The electron repulsion of trans-diazene from energy bounds alone

trans-Diazene, HNNH, is a chain H–N–N–H with dihedral angle τ (0° is cis), with its middle bond along z, lying in the yz plane when planar. It has N–H = 1.04 Å, N–N = 1.24 Å, ∠HNN = 107° and τ = 180°. Ĥ is the Coulomb Hamiltonian of 10 electrons (6 more are frozen) in 9 orbitals: 2bu² 3ag² 3bu² 1au² 4ag² of Hartree–Fock (RHF) in cc-pVDZ, and the 4 virtual combinations closest to the STO-3G space. Its rounded integrals define a finite-basis problem, not the continuum one. Energies are in mEh, with totals counted from E(RHF) = −110.007 Eh. The Fock levels are 2bu −928 (70% on N), 3ag −660 (73% on N), 3bu −640 (95% on N), 1au −510 (100% on N), 4ag −398 (87% on N), 1bg 214 (100% on N), 4bu 528 (65% on H), 5ag 601 (51% on H) and 5bu 821 (100% on N). Percentages are uncertified weights of orbitals on sets of like atoms and, below, of vectors in excitations i → a of the RHF determinant (only the largest are listed).

ψ is the lowest of 1402 ¹Ag states (in C₂h), and A is the electron repulsion, Σ1/r_ij over pairs of the 10 active electrons (in Eh). Operators are projected on these states. Enclose ⟨A⟩ in ψ from the concavity of the lowest energy of Ĥ + λA, using a sharp floor under the second level and these trial states, found anew at each λ in fixed orbitals: configuration interaction truncated by excitation rank. Bounds are rounded outwards. Widths are taken from the printed bounds; other table entries, intermediate steps and diagnostics use unrounded values.

As exceptions, the worked example's bounds on ⟨A⟩, its δ, each λ* and ratios quoted in the text come from the printed numbers. The Ritz bound U is rounded up, and Temple's L down.

The RHF value is 20. A's spectrum lies between A₋ = 17.03 and A₊ = 25.66. With ψ as a trial state, the lowest ¹Ag level of Ĥ + λ(A − 20) obeys E₀(λ) ≤ E₀(0) + λ(⟨A⟩ − 20). So ⟨A⟩ is enclosed by a Ritz bound U ≥ E₀(0) and Temple's L = E − σ²/(β − E) ≤ E₀(±λ), where E and σ are a trial state's mean energy and spread. β is the second level (at λ = 0, 86% 4ag² → 1bg²) rounded down, and is proved by an untimed Cholesky factorization after lifting the lowest state. λ is in mEh per Eh.

CISDT (286 functions) has U = −107.3. At λ = 200, L = −208.80 − 151.54²/(287 + 208.80) ≈ −255.2, so ⟨A⟩ ≥ 20 + (−255.2 + 107.3)/200 ≈ 19.26. At λ = −200, L = −132.10 − 79.667²/(123 + 132.10) ≈ −157.0, so ⟨A⟩ ≤ 20 + (−107.3 + 157.0)/200 ≈ 20.25.
λ | E | σ | β | L | ⟨A⟩
−500 | −419.0 | 89.3 | −344 | −525.3 | ≤ 20.84
−200 | −132.1 | 79.7 | 123 | −157.0 | ≤ 20.25
−100 | −102.7 | 103 | 215 | −136.2 | ≤ 20.29
−50 | −100.9 | 115 | 248 | −138.6 | ≤ 20.63
0 | −107.3 | 125 | 273 | −148.4 | –
50 | −121.7 | 134 | 288 | −165.3 | ≥ 18.84
100 | −143.8 | 141 | 296 | −188.7 | ≥ 19.18
200 | −208.8 | 152 | 287 | −255.2 | ≥ 19.26
500 | −539.3 | 208 | 83 | −608.8 | ≥ 18.99

Summed over excited states, the uncertified curvature −E₀″(0) is χ = 2×0.286²/581 (77% 4ag → 5ag) + 2×0.486²/853 (59% 3ag → 5ag) + 2×0.348²/958 (28% 4ag² → 4bu²) + 2×0.820²/1072 (63% 2bu → 4bu) + … ≈ 0.00316. If the uncertainty δ = U − L(0) = 41.1 and χ stayed constant, ±λ would give a width of 2δ/λ + χλ, which is least, 1.0, at λ* = √(82.2/0.00316) ≈ 160. Of the actual 0.99, rounding aside, about 63% comes from curvature, 31% from the errors of L and the rest from the error of U. Upper bounds E cannot replace L: doing so at λ = ±5 would claim [19.7822, 19.7982], and miss the true 19.7753.

For each trial space, trying round λ in a range set by λ*, the excitation gap and A's spread, and with the width in units of 0.197, the distance from RHF's 19.972 to the uncertified true 19.775:
trial | dimension | ms each | δ | λ* | best λ tried | lower | upper | width
RHF | 1 | <0.1 | 690 | 660 | 200, −100 | A₋ | A₊ | 44
CISD | 72 | 0.4 | 48 | 170 | 200, −100 | 18.9 | 20.5 | 8.1
CISDT | 286 | 2 | 41 | 160 | ±200 | 19.26 | 20.25 | 5.0
CISDTQ | 734 | 23 | 1.4 | 30 | ±20 | 19.66 | 19.87 | 1.1
CISDTQ5 | 1138 | 110 | 0.83 | 23 | ±20 | 19.70 | 19.85 | 0.76
CISDTQ56 | 1351 | 170 | 0.0098 | 2.5 | ±2 | 19.767 | 19.784 | 0.086

From CISDT to CISDTQ56, δ shrinks 4200-fold and the width 58-fold. The RHF value, 19.9721, is first excluded by CISDTQ, and CISDTQ56 proves that correlation in this space lowers ⟨A⟩ by 0.188 to 0.206 Eh.

Varying N–N, with new orbitals, CISDTQ56 gives:
N–N | RHF value | β − U | δ | λ | lower | upper
1.10 Å | 20.51 | 457 | 0.0036 | ±2 | 20.318 | 20.329
1.24 Å | 19.97 | 386 | 0.0098 | ±2 | 19.767 | 19.784
1.40 Å | 19.44 | 331 | 0.029 | ±5 | 19.224 | 19.251
1.50 Å | 19.14 | 307 | 0.053 | ±5 | 18.913 | 18.949

So ⟨A⟩ falls at each step from 1.10 Å to 1.50 Å.